Bounds on the lowest ²Σ⁺ and ⁴Σ⁺ levels of He₂H₂³⁺ (line with spacings R, 2R and R, R = 1.5 bohr)

Three electrons move in the continuum around fixed nuclei: He(1), He(2), H(1) and H(2) lie on a line in that order, with spacings R, 2R and R, where R = 1.5. In atomic units Ĥ = h₁ + h₂ + h₃ + 1/r₁₂ + 1/r₁₃ + 1/r₂₃, with h = −∇²/2 − 2/r_He(1) − 2/r_He(2) − 1/r_H(1) − 1/r_H(2). Energies omit the nuclear repulsion, 1/1.5 + 4/1.5 + 2/3 + 2·2/4.5 + 2/6 ≈ 5.222. The point group is C∞v, of whose rotations about the z axis only multiples of 45° are used to sort the states. In each of the sectors ²Σ⁺ (totally symmetric) and ⁴Σ⁺, the levels are E₀ ≤ E₁ ≤ …, with each multiplet counted once. Enclose E₀.

Bounds are rounded outwards (lower ones and ρ down, upper ones up). Percentage gaps come from the printed numbers.

The simplest bound unites the centres. With the hydrogen-like g_A = −∇²/2 − 6/r_A, h = (1/3)g_He(1) + (1/3)g_He(2) + (1/6)g_H(1) + (1/6)g_H(2), so dropping the repulsion and filling each g's shells gives at least −40.5 for doublets (1s² 2s) and −27 for quartets (1s 2s 2p). The states of h below −1.04 are counted by the eigenvalues above 1 of its Birman–Schwinger kernel. Expanding that in 1540 Sturmians, with a bound on the rest, shows that eigenvalue number 19 is at most 0.96, so there are only 18: 8×σ + 4×π + δ. Gaussian orbitals |i⟩ approximate those, and 5×σ + 2×π more allow for correlation. Bounds on their residuals prove h ≥ Σ eᵢ|i⟩⟨i| − 1.04(1 − P), where P projects on all 27. These are the main ones used below, with their radius about the centre of charge, their mean inverse distance from each kind of centre (which shows where they sit) and their e:

orbital | √⟨r²⟩ | ⟨1/r_He(1)⟩ | ⟨1/r_He(2)⟩ | ⟨1/r_H(1)⟩ | ⟨1/r_H(2)⟩ | e
1σ | 1.67 | 1.25 | 1.52 | 0.28 | 0.20 | −4.118
2σ | 1.97 | 1.54 | 1.29 | 0.28 | 0.19 | −3.282
3σ | 2.70 | 0.24 | 0.36 | 1.10 | 0.73 | −2.251
1π | 2.18 | 0.62 | 0.69 | 0.28 | 0.20 | −2.005
4σ | 2.7 | 0.36 | 0.56 | 0.49 | 0.56 | −1.794
5σ | 3.0 | 0.53 | 0.46 | 0.35 | 0.36 | −1.575
6σ | 3.5 | 0.59 | 0.52 | 0.24 | 0.21 | −1.399
1δ | 3.1 | 0.37 | 0.41 | 0.26 | 0.20 | −1.240

Without repulsion a configuration has its bare energy, the sum of its e. Bazley's projection restores part of the repulsion: by Cauchy–Schwarz, 1/r₁₂ is at least the operator that is (Q r₁₂ Q)⁻¹ on a set Q of orbital pairs and 0 elsewhere. One use of it is to split Ĥ into pairs, as half the sum of hᵢ + hⱼ + 2/rᵢⱼ. Each term is then above −6.196 (³Σ⁺) as a triplet and −6.545 (¹Σ⁺) as a singlet. That gives (3/4)(−6.196 − 6.545) ≥ −9.556 for doublets, which have on average 3/2 pairs of each kind, and (3/2)(−6.196) ≥ −9.294 for quartets, whose three pairs are all triplets. With the three projected repulsions kept together, a state with an electron outside P is only known to lie above the other two electrons' bound plus that electron's −1.04. That is a ceiling on the bounds, at −7.324 − 1.04 = −8.364 for doublets and −6.783 − 1.04 = −7.823 for quartets. With all pairs in Q, the sectors with the lowest bounds are:

sector | lowest configuration | bare | configurations | E₀ ≥
²Σ⁺ | (1σ)² 2σ | −4.118 − 4.118 − 3.282 = −11.518 | 1245 | −9.156
²Π | (1σ)² 1π | −4.118 − 4.118 − 2.005 = −10.241 | 1398 | ceiling
²Δ | (1σ)² 1δ | −4.118 − 4.118 − 1.240 = −9.476 | 710 | ceiling
⁴Σ⁺ | 1σ 2σ 3σ | −4.118 − 3.282 − 2.251 = −9.651 | 496 | −8.507
⁴Π | 1σ 2σ 1π | −4.118 − 3.282 − 2.005 = −9.405 | 642 | ceiling
⁴Δ | 1σ 2σ 1δ | −4.118 − 3.282 − 1.240 = −8.640 | 309 | ceiling
⁴Σ⁻ | 1σ (1π)² | −4.118 − 2.005 − 2.005 = −8.128 | 301 | ceiling

The next bare energies in ²Σ⁺ are 1σ (2σ)² at −10.682, (1σ)² 3σ at −10.487 and (1σ)² 4σ at −10.030. The next bare energies in ⁴Σ⁺ are 1σ 2σ 4σ at −9.194, 1σ 2σ 5σ at −8.975 and 1σ 2σ 6σ at −8.799. With Q limited to pairs of the lowest orbitals (64 s in all), the ceiling and the first two levels' bounds are:

orbitals | ²Σ⁺ ceiling | E₀ ≥ | E₁ ≥ | ⁴Σ⁺ ceiling | E₀ ≥ | E₁ ≥
2 | −8.439 | −9.651 | −9.314 | −7.870 | −9.082 | −8.625
3 | −8.438 | −9.317 | −9.193 | −7.868 | −8.623 | −8.561
5 | −8.432 | −9.310 | −9.187 | −7.868 | −8.623 | −8.561
7 | −8.416 | −9.288 | −9.097 | −7.861 | −8.551 | −8.221
11 | −8.411 | −9.262 | −9.089 | −7.850 | −8.537 | −7.948
18 | −8.406 | −9.252 | −9.083 | −7.848 | −8.534 | −7.944
22 | −8.391 | −9.218 | −9.064 | −7.840 | −8.526 | −7.933
27 | −8.364 | −9.156 | −9.032 | −7.823 | −8.507 | −7.909

For a normalized ψ of K symmetrized correlated Gaussians, λ = ⟨Ĥ⟩ is an upper bound and r = (Ĥ − λ)ψ is the residual. If λ < ρ ≤ E₁, then (Ĥ − E₀)(Ĥ − ρ) ≥ 0, which gives Temple's E₀ ≥ λ − ‖r‖²/(ρ − λ). Even with half its kinetic energy, h is certified to stay above −7.1. So with T the electrons' kinetic energy and any s > 0, Ĥ + c ≥ (T + s)/2 for c = 21.3 + s/2. Dividing the product by Ĥ + c discounts the residual's short wavelengths, and gives the weighted bound E₀ ≥ λ − μ(ρ + c)/(ρ − λ) for a certified μ ≥ 2⟨r|(T + s)⁻¹|r⟩. Both norms are rounded up far enough to cover the rounding of λ.

In ²Σ⁺, Lehmann's matrix form of both bounds treats two Ritz functions together, which only needs ρ ≤ E₂. Bazley's bound on that level is −8.532. With ρ = −8.532, s = 5 and c = 23.8, the bounds on E₀ are:

K | λ₀ | λ₁ | unweighted bound | weighted bound | seconds
16 | −8.954 | −8.858 | −34.2 | −13.918 | 1.7
32 | −9.018 | −8.920 | −25.5 | −11.382 | 4.7
64 | −9.054 | −8.958 | −17.78 | −9.862 | 14
128 | −9.063 | −8.969 | −14.24 | −9.282 | 51
256 | −9.066 | −8.972 | −11.73 | −9.116 | 210

⁴Σ⁺ has ρ = −7.909, s = 5 and c = 23.8:

K | λ | ‖r‖² | μ | Temple's bound | weighted bound | seconds
4 | −8.299 | 10.5 | 0.255 | −35.3 | −18.690 | 0.4
8 | −8.413 | 7.26 | 0.103 | −22.9 | −11.661 | 0.8
16 | −8.456 | 4.87 | 0.0484 | −17.36 | −9.863 | 2.1
32 | −8.480 | 3.17 | 0.0185 | −14.04 | −8.995 | 5.0
64 | −8.488 | 1.71 | 0.00489 | −11.45 | −8.623 | 16
128 | −8.4905 | 1.02 | 0.00125 | −10.25 | −8.5247 | 55
256 | −8.49099 | 0.550 | 0.000260 | −9.437 | −8.49809 | 190

In the last row ρ − λ = 0.58199, so the weighted bound subtracts 0.000260·15.891/0.58199 ≤ 0.00710.

Here are the lower bounds together. In brackets is each one's gap to the best upper bound, relative to the ionization energy (the ion's ground energy, from a separate trial function, less this level's upper bound: −7.283 + 9.066 = 1.783 for ²Σ⁺) and the mean electron repulsion (1.110 for ⁴Σ⁺).

method | ²Σ⁺ | ⁴Σ⁺
united centres | −40.5 (1763%) | −27 (1667%)
bare | −11.518 (138%) | −9.651 (105%)
pairs | −9.556 (27%) | −9.294 (72%)
Bazley, 27 orbitals | −9.156 (5.0%) | −8.507 (1.4%)
Temple | −11.73 (149%) | −9.437 (85%)
weighted | −9.116 (2.8%) | −8.49809 (0.64%)
E₀ ∈ | [−9.116, −9.066] | [−8.49809, −8.49099]

⁴Σ⁺ − ²Σ⁺ is in [0.56791, 0.62501], and the first row whose bound on ⁴Σ⁺ proves that order is "Bazley, 27 orbitals". Adding at least 5.222 for the centres puts ²Σ⁺ above −3.894, at least 0.953 above separated ground-state He + He⁺ + H⁺ + H⁺ (at most −(2 − 5/16)² − 2 ≤ −4.847, by a screened 1s² trial function). Adding at least 5.222 for the centres puts ⁴Σ⁺ above −3.277, at least 1.223 above separated ground-state He⁺ + He⁺ + H + H⁺ (−2 − 2 − 1/2 = −4.5). The lowest doublet is ²Σ⁺, as the same methods give at least −8.364 in every other sector. The lowest quartet is ⁴Σ⁺, as the same methods give at least −7.823 in every other sector. The last trial functions have these means, which are not bounds (Σ runs over the electrons or their pairs, and equivalent centres are averaged):

state | kinetic energy | r₁₂ | Σ1/rᵢⱼ | Σ1/r_He(1) | Σ1/r_He(2) | Σ1/r_H(1) | Σ1/r_H(2)
²Σ⁺ | 4.858 | 2.25 | 1.940 | 3.396 | 3.570 | 1.135 | 0.796
⁴Σ⁺ | 5.322 | 3.55 | 1.110 | 2.951 | 3.049 | 1.640 | 1.284